Positive operators on three qubits: is AB + BA ≥ 0?

X, Y, Z are Pauli matrices, and a string is a product of them. Show that A and B are nonnegative, and decide whether AB + BA ≥ 0, as it would be for numbers.
  (a) A = 5 − Z₁ + Y₁Y₂ − 3Z₃; B = 5 + X₂ − X₁X₂ − 3Y₂Y₃
  (b) A = 8 + 2Z₁ + 3Y₁Y₂ + 4Z₃; B = 6 + 2X₂ − 2X₁X₂ − Y₂Y₃
  (c) A = 8 + 3Z₁ − 4Y₁Y₂ + 3Z₃; B = 8 − 2X₂ − 4X₁X₂ − 4Y₂Y₃
  (d) A = 8 − 4Z₁ − 3Y₁Y₂ + 3Z₃; B = 4 + X₂ − 2X₁X₂ − Y₂Y₃

Bounds are rounded outwards (lower ones down, upper ones up).

(a) A sum Σ aP of mutually anticommuting strings squares to Σ a², so it is at least −√(Σ a²). Splitting the terms into such groups,
  −Z₁ + Y₁Y₂ ≥ −√(1 + 1) = −√2
  −3Z₃ ≥ −3
and A ≥ 2 − √2 ≥ 0.58. Likewise
  −X₁X₂ − 3Y₂Y₃ ≥ −√(1 + 9) = −√10
  X₂ ≥ −1
and B ≥ 4 − √10 ≥ 0.83. If A and B commuted, that would settle it. But AB − BA = 2iY₁X₂ − 2iY₁Z₂ − 18iY₂X₃.

Anticommuting pairs drop out of the symmetric product: AB + BA = 50 − 2Z₁X₂ + 6Z₁Y₂Y₃ − 10Z₁ + 2Z₁Z₂ − 6Y₁Y₃ + 10Y₁Y₂ − 6X₂Z₃ + 6X₁X₂Z₃ − 30Z₃ + 10X₂ − 10X₁X₂ − 30Y₂Y₃. The question is whether M = AB + BA = 50 + 2H is nonnegative, where H = −Z₁X₂ + 3Z₁Y₂Y₃ − 5Z₁ + Z₁Z₂ − 3Y₁Y₃ + 5Y₁Y₂ − 3X₂Z₃ + 3X₁X₂Z₃ − 15Z₃ + 5X₂ − 5X₁X₂ − 15Y₂Y₃.

Take the state (unnormalized, with Z = 1 on ↑):
  2|↑↑↑⟩ + 2|↑↑↓⟩ + 5|↑↓↑⟩ − |↑↓↓⟩ − 2|↓↑↑⟩ + |↓↓↑⟩ + |↓↓↓⟩ on sites 1, 2 and 3, with ⟨Z₁⟩ = ⟨Z₃⟩ = ⟨Y₂Y₃⟩ = 7/10, ⟨X₂⟩ = 3/10, ⟨X₁X₂⟩ = −3/10, ⟨Y₁Y₂⟩ = −7/10, ⟨Y₁Y₃⟩ = ⟨Z₁Z₂⟩ = ⟨X₁X₂Z₃⟩ = −1/2, ⟨Z₁X₂⟩ = ⟨X₂Z₃⟩ = ⟨Z₁Y₂Y₃⟩ = 1/2
This gives ⟨H⟩ = −1/2 + 3·(1/2) − 5·(7/10) − 1/2 − 3·(−1/2) + 5·(−7/10) − 3·(1/2) + 3·(−1/2) − 15·(7/10) + 5·(3/10) − 5·(−3/10) − 15·(7/10) = −26. Then ⟨M⟩ = 50 + 2·(−26) = −2, so the inequality is false. M's least eigenvalue (uncertified) is about −2.000.

(b) Grouping the terms,
  2Z₁ + 3Y₁Y₂ ≥ −√(4 + 9) = −√13
  4Z₃ ≥ −4
and A ≥ 4 − √13 ≥ 0.39. Likewise
  −2X₁X₂ − Y₂Y₃ ≥ −√(4 + 1) = −√5
  2X₂ ≥ −2
and B ≥ 4 − √5 ≥ 1.76. But AB − BA = −8iY₁X₂ − 12iY₁Z₂ + 8iY₂X₃.

Now AB + BA = 96 + 8Z₁X₂ − 4Z₁Y₂Y₃ + 24Z₁ + 12Z₁Z₂ − 6Y₁Y₃ + 36Y₁Y₂ + 16X₂Z₃ − 16X₁X₂Z₃ + 48Z₃ + 32X₂ − 32X₁X₂ − 16Y₂Y₃. The question is whether M = AB + BA = 96 + 2H is nonnegative, where H = 4Z₁X₂ − 2Z₁Y₂Y₃ + 12Z₁ + 6Z₁Z₂ − 3Y₁Y₃ + 18Y₁Y₂ + 8X₂Z₃ − 8X₁X₂Z₃ + 24Z₃ + 16X₂ − 16X₁X₂ − 8Y₂Y₃.

Take the state:
  4|↑↑↓⟩ − |↑↓↓⟩ − 3|↓↑↓⟩ + 6|↓↓↓⟩ on sites 1, 2 and 3, with ⟨Z₁⟩ = −14/31, ⟨X₂⟩ = −22/31, ⟨Z₃⟩ = −1, ⟨X₁X₂⟩ = 27/31, ⟨Y₁Y₂⟩ = −21/31, ⟨Y₁Y₃⟩ = ⟨Y₂Y₃⟩ = ⟨Z₁Y₂Y₃⟩ = 0, ⟨Z₁X₂⟩ = 14/31, ⟨Z₁Z₂⟩ = 21/31, ⟨X₂Z₃⟩ = 22/31, ⟨X₁X₂Z₃⟩ = −27/31
This gives ⟨H⟩ = 4·(14/31) + 12·(−14/31) + 6·(21/31) + 18·(−21/31) + 8·(22/31) − 8·(−27/31) + 24·(−1) + 16·(−22/31) − 16·(27/31) = −1500/31 ≤ −48.3870. Then ⟨M⟩ = 96 + 2·(−1500/31) = −24/31 ≤ −0.7741, so the inequality is false. M's least eigenvalue is about −1.552.

(c) Grouping the terms,
  3Z₁ − 4Y₁Y₂ ≥ −√(9 + 16) = −5
  3Z₃ ≥ −3
and A ≥ 0. Likewise
  −4X₁X₂ − 4Y₂Y₃ ≥ −√(16 + 16) = −4√2
  −2X₂ ≥ −2
and B ≥ 6 − 4√2 ≥ 0.34. But AB − BA = −24iY₁X₂ − 16iY₁Z₂ + 24iY₂X₃.

Now AB + BA = 128 − 12Z₁X₂ − 24Z₁Y₂Y₃ + 48Z₁ − 32Z₁Z₂ + 32Y₁Y₃ − 64Y₁Y₂ − 12X₂Z₃ − 24X₁X₂Z₃ + 48Z₃ − 32X₂ − 64X₁X₂ − 64Y₂Y₃. The question is whether M = AB + BA = 128 + 4H is nonnegative, where H = −3Z₁X₂ − 6Z₁Y₂Y₃ + 12Z₁ − 8Z₁Z₂ + 8Y₁Y₃ − 16Y₁Y₂ − 3X₂Z₃ − 6X₁X₂Z₃ + 12Z₃ − 8X₂ − 16X₁X₂ − 16Y₂Y₃.

Take the state:
  |↑↑↓⟩ + |↑↓↑⟩ − |↑↓↓⟩ + 2|↓↑↑⟩ − 2|↓↑↓⟩ − 6|↓↓↓⟩ on sites 1, 2 and 3, with ⟨Z₁⟩ = −41/47, ⟨X₂⟩ = 22/47, ⟨Z₃⟩ = −37/47, ⟨X₁X₂⟩ = −4/47, ⟨Y₁Y₂⟩ = 20/47, ⟨Y₁Y₃⟩ = 16/47, ⟨Z₁X₂⟩ = −26/47, ⟨Z₁Z₂⟩ = 27/47, ⟨X₂Z₃⟩ = ⟨Z₁Y₂Y₃⟩ = −22/47, ⟨Y₂Y₃⟩ = 26/47, ⟨X₁X₂Z₃⟩ = 12/47
This gives ⟨H⟩ = −3·(−26/47) − 6·(−22/47) + 12·(−41/47) − 8·(27/47) + 8·(16/47) − 16·(20/47) − 3·(−22/47) − 6·(12/47) + 12·(−37/47) − 8·(22/47) − 16·(−4/47) − 16·(26/47) = −1668/47 ≤ −35.4893. Then ⟨M⟩ = 128 + 4·(−1668/47) = −656/47 ≤ −13.9574, so the inequality is false. M's least eigenvalue is about −15.236.

(d) Grouping the terms,
  −4Z₁ − 3Y₁Y₂ ≥ −√(16 + 9) = −5
  3Z₃ ≥ −3
and A ≥ 0. Likewise
  −2X₁X₂ − Y₂Y₃ ≥ −√(4 + 1) = −√5
  X₂ ≥ −1
and B ≥ 3 − √5 ≥ 0.76. But AB − BA = 16iY₁X₂ + 6iY₁Z₂ + 6iY₂X₃.

Now AB + BA = 64 − 8Z₁X₂ + 8Z₁Y₂Y₃ − 32Z₁ − 12Z₁Z₂ + 6Y₁Y₃ − 24Y₁Y₂ + 6X₂Z₃ − 12X₁X₂Z₃ + 24Z₃ + 16X₂ − 32X₁X₂ − 16Y₂Y₃. The question is whether M = AB + BA = 64 + 2H is nonnegative, where H = −4Z₁X₂ + 4Z₁Y₂Y₃ − 16Z₁ − 6Z₁Z₂ + 3Y₁Y₃ − 12Y₁Y₂ + 3X₂Z₃ − 6X₁X₂Z₃ + 12Z₃ + 8X₂ − 16X₁X₂ − 8Y₂Y₃.

Take the state:
  7|↑↑↓⟩ + |↑↓↑⟩ − 4|↑↓↓⟩ − 2|↓↑↓⟩ on sites 1, 2 and 3, with ⟨Z₁⟩ = 31/35, ⟨X₂⟩ = ⟨Z₁X₂⟩ = −4/5, ⟨Z₃⟩ = −34/35, ⟨X₁X₂⟩ = ⟨Y₁Y₂⟩ = 8/35, ⟨Y₁Y₃⟩ = 0, ⟨Z₁Z₂⟩ = 2/5, ⟨X₂Z₃⟩ = 4/5, ⟨Y₂Y₃⟩ = ⟨Z₁Y₂Y₃⟩ = 1/5, ⟨X₁X₂Z₃⟩ = −8/35
This gives ⟨H⟩ = −4·(−4/5) + 4·(1/5) − 16·(31/35) − 6·(2/5) − 12·(8/35) + 3·(4/5) − 6·(−8/35) + 12·(−34/35) + 8·(−4/5) − 16·(8/35) − 8·(1/5) = −244/7 ≤ −34.8571. Then ⟨M⟩ = 64 + 2·(−244/7) = −40/7 ≤ −5.7142, so the inequality is false. M's least eigenvalue is about −5.924.